Electron capture from Li²⁺ (n = 3) into Si¹³⁺ (n = 11)

An electron in ℝ³ has H = −½Δ − 14/r_A − 3/r_B in atomic units, with A and B fixed R apart. In ξ = (r_A+r_B)/R and η = (r_B−r_A)/R, the level 11nδ of SiLi¹⁶⁺ has axial angular momentum m = 2, no node in ξ and 8 nodes in η, and 12oδ has one more in η (the names are those of the united atom). How close do their energies E come for 25 ≤ R ≤ 40?

Bounds are rounded outwards (lower ones down, upper ones up). Percentages and the tables' bounds on the gap come from the printed numbers.

A's n = 11 parabolic state with n₁ = 0, n₂ = 8 has E ≈ −98/121 − 3/R − 198/(7R²) − 244.5/R³, and B's n = 3 state with n₂ = 0 has E ≈ −1/2 − 14/R + 56/R³. To order 1/R these uncertified curves meet at 11/(75/242) = 35.5, and with all their terms at 31.6. Their combinations have 8 + 0 = 8 or 9 nodes in η.

With E = −2p²/R², 2r_Ar_B(H−E) is the sum of X = −∂(ξ²−1)∂ + 4/(ξ²−1) + p²(ξ²−1) − 17Rξ on ξ > 1 and Y = −∂(1−η²)∂ + 4/(1−η²) + p²(1−η²) − 11Rη on |η| < 1. Both levels use X's lowest eigenvalue α, with Y's ninth or tenth β. Those never coincide, so 11nδ and 12oδ can't cross. As α + β grows with p and vanishes at a level, the level is above a trial energy exactly when α + β > 0 there. On Laguerre and Legendre series, X and Y are diagonal plus a sum of squares. Dropping the squares beyond a cut gives exact floors under α and β, and zeroing the coefficients beyond it gives ceilings.
At R = 31.433 and p = 21.6102, 11nδ has α ≤ −443.385 and β ≤ 443.382, so α + β ≤ −0.003, and 12oδ has α ≥ −443.386 and β ≥ 443.390, so α + β ≥ 0.004. In Y, 467.0(1−η²) − 345.8η crests at η = −0.37 with the value 531.0, 87.6 above 11nδ's β ≈ 443.4, so the electron has to tunnel from B to A.

At 31.433, cuts at N Laguerre and L Legendre terms give:
N | L | 11nδ | 12oδ | apart by at least | time
2 | 21 | [−2.13, −0.94] | [−1.62, −0.84] | overlap | 20 ms
2 | 24 | [−1.38, −0.94] | [−1.16, −0.90] | overlap | 20 ms
3 | 27 | [−0.976, −0.945] | [−0.947, −0.937] | overlap | 20 ms
3 | 30 | [−0.9477, −0.9452] | [−0.9468, −0.9449] | overlap | 30 ms
4 | 33 | [−0.945354, −0.945323] | [−0.945319, −0.945293] | 0.000004 | 30 ms
5 | 36 | [−0.9453269, −0.9453266] | [−0.9452972, −0.9452969] | 0.0000294 | 30 ms

From 25 to 40 the two trade places. The last column has each one's probability (uncertified) of being on B's side of the crest in Y's potential.
R | 11nδ | 12oδ | gap ≤ | on B
25 | [−1.061, −1.060] | [−1.003, −1.002] | 0.059 | >0.99, 0.01
31.425 | [−0.945429, −0.945428] | [−0.945358, −0.945357] | 7.2×10⁻⁵ | 0.95, 0.05
31.43 | [−0.945362, −0.945361] | [−0.945324, −0.945323] | 3.9×10⁻⁵ | 0.81, 0.19
31.433 | [−0.94532668, −0.94532667] | [−0.94529695, −0.94529694] | 2.98×10⁻⁵ | 0.49, 0.51
31.435 | [−0.945309, −0.945308] | [−0.945275, −0.945274] | 3.5×10⁻⁵ | 0.25, 0.75
31.44 | [−0.945273, −0.945272] | [−0.945209, −0.945208] | 6.5×10⁻⁵ | 0.06, 0.94
40 | [−0.908, −0.907] | [−0.850, −0.849] | 0.059 | <0.01, >0.99

A table says nothing between its rows, but the product RE falls as R grows, by the virial theorem. So on a stretch [x, y] the gap is at least (y × 12oδ's floor at y − x × 11nδ's ceiling at x)/y. For instance,
on [37.7, 40], (37.7×0.915 − 40×0.85)/40 ≥ 0.0123;
on [36, 37.7], (36×0.922 − 37.7×0.872)/37.7 ≥ 0.00842;
on [34.8, 36], (34.8×0.927 − 36×0.889)/36 ≥ 0.00710;
on [31.43332, 31.43372], (31.43332×0.945323 − 31.43372×0.94529)/31.43372 ≥ 2.09×10⁻⁵;
on [31.43294, 31.43332], (31.43294×0.9453272 − 31.43332×0.9452937)/31.43332 ≥ 2.20×10⁻⁵;
on [31.43255, 31.43294], (31.43255×0.9453313 − 31.43294×0.9452976)/31.43294 ≥ 2.19×10⁻⁵;
on [25.1, 26.8], (25.1×1.058 − 26.8×0.982)/26.8 ≥ 0.00888;
on [25, 25.1], (25×1.06 − 25.1×1.002)/25.1 ≥ 0.0537.
66 stretches prove a gap of at least 2.00×10⁻⁵, 90 stretches (3.8 s) prove 2.70×10⁻⁵, and 161 stretches (7.2 s) prove 2.93×10⁻⁵. So the least gap is in [2.93×10⁻⁵, 2.98×10⁻⁵], which fixes it to 1.7%; its top end is 0.0060% of Li²⁺'s n = 3 binding energy.

The slopes of the two series differ by 11/R² − 56.6/R³ − 901/R⁴ = 0.00840 at R = 31.4. With that, Landau–Zener theory (no bound) gives even odds of capture in one passage at the radial speed π(2.98×10⁻⁵)²/(2 ln 2 × 0.00840) = 2.4×10⁻⁷.